Completing the square for HeH₂³⁺ as an evenly spaced chain

Nuclei 1–3, of charges 2, 1, 1, are fixed on the z axis at 0, 1.2 and 2.4. An electron in ℝ³, at distances r₁, r₂, r₃ from them, has H = −½Δ − 2/r₁ − 1/r₂ − 1/r₃ in atomic units. We bound its ground energy E from below by an inequality that holds point by point.

Bounds are rounded outwards (lower ones down, upper ones up), and the proved floor on W also leaves a small margin. Gaps, and the percentages of them closed, come from the printed numbers.

For any real vector field F, ‖∇ψ + Fψ‖² ≥ 0 shows that E is at least the infimum of W = V + ½div F − ½|F|², V being H's potential. With unit vectors uᵢ pointing away from the nuclei, div uᵢ = 2/rᵢ. So F = 2u₁ + u₂ + u₃ cancels V exactly, but reaches |F| = 4 far away and proves only E ≥ −8.

The point group is C∞v, and no two sites are equivalent. The distances are
site | to 1 | to 2 | to 3
1 | 0 | 1.2 | 2.4
2 | 1.2 | 0 | 1.2
3 | 2.4 | 1.2 | 0

Keep those cusps but let F = Σ fᵢuᵢ weaken with tᵢ = rᵢ/(rᵢ + 1.2). Then V + ½div F = Σ [(fᵢ − Zᵢ)/rᵢ + ½uᵢ·∇fᵢ], Zᵢ being the charges. Tuning the coefficients, and then searching among round ones nearby, gives
f₁ = 2 + t₁t₂ + 0.5t₁t₃,
f₂ = 1 − 5t₂ − 3.5t₂² + 2.5t₂t₁ + 2.5t₂t₃,
f₃ = 1 + t₃ + 0.5t₃² − 0.5t₃t₁ − 0.5t₃t₂.
Far away every t is 1, so Σ fᵢ = 3.5 + (−2.5) + 1.5 = 2.5 and W = −3.125. At some nearer points, in floating point, with W from the two rounded columns before it:
point | all tᵢ | all fᵢ | V + ½div F | ½F² | W
midway 1–2 | 0.33 0.33 0.60 | 2.21 −0.28 1.58 | −2.351 | 0.413 | −2.764
midway 2–3 | 0.60 0.33 0.33 | 2.30 −0.28 1.23 | −2.307 | 0.311 | −2.618
1.2 beyond 1, seen from the centroid | 0.50 0.67 0.75 | 2.52 −1.81 1.59 | −0.544 | 2.666 | −3.210
1.2 beyond 3, seen from the centroid | 0.75 0.67 0.50 | 2.69 −1.81 1.27 | −0.676 | 2.317 | −2.993
At a nucleus W stays finite, but can depend on the direction of approach: −3.41 ± 0.02 at 1, −3.14 ± 0.31 at 2 and −2.83 ± 0.13 at 3. The lowest value that a search finds is −3.500, at the distances 0.66, 1.3, 2.4 from the nuclei. Points prove nothing between them, so interval arithmetic covers space, up to symmetry, with about 3000 boxes, and proves W ≥ −3.51 in all of them and beyond. Hence E ≥ −3.51.

W is concave in the coefficients, so tuning them is a convex problem. The proved floors below come from unrounded coefficients, tuned with a penalty on their size and a margin far away to spare boxes; the last column is the optimum without those, on sample points and uncertified. If ten million boxes give no proof, the penalty is raised, and the table counts only the last try. Gaps are measured from the top of −3.3458 ≤ E ≤ −3.3412, which 20 Sturmian shells give in 0.2 s.
terms in fᵢ | coefficients | E ≥ | gap/(−E) | boxes | time | optimum
tᵢ | 3 | −4.97 | 49% | 1000 | 0.3 s | −4.95
up to tᵢ² | 6 | −3.7 | 11% | 4000 | 0.2 s | −3.69
up to tᵢ⁴ | 12 | −3.6 | 7.7% | 30000 | 0.3 s | −3.59
up to tᵢ², tᵢtⱼ | 12 | −3.388 | 1.4% | 70000 | 0.6 s | −3.385
up to tᵢ³, tᵢtⱼ | 15 | −3.377 | 1.1% | 70000 | 0.5 s | −3.374
up to tᵢ⁴, tᵢtⱼ, tᵢ²tⱼ, tᵢtⱼ² | 30 | −3.3512 | 0.30% | 100000 | 1.7 s | −3.3485

From the optimum −3.69, two more powers of tᵢ close 29% of the gap, and the products tᵢtⱼ instead close 87%. Leaving out one product lowers the optimum −3.385 to −3.516 for t₁t₂ (1.2 apart), −3.477 for t₁t₃ (2.4 apart) and −3.425 for t₂t₃ (1.2 apart).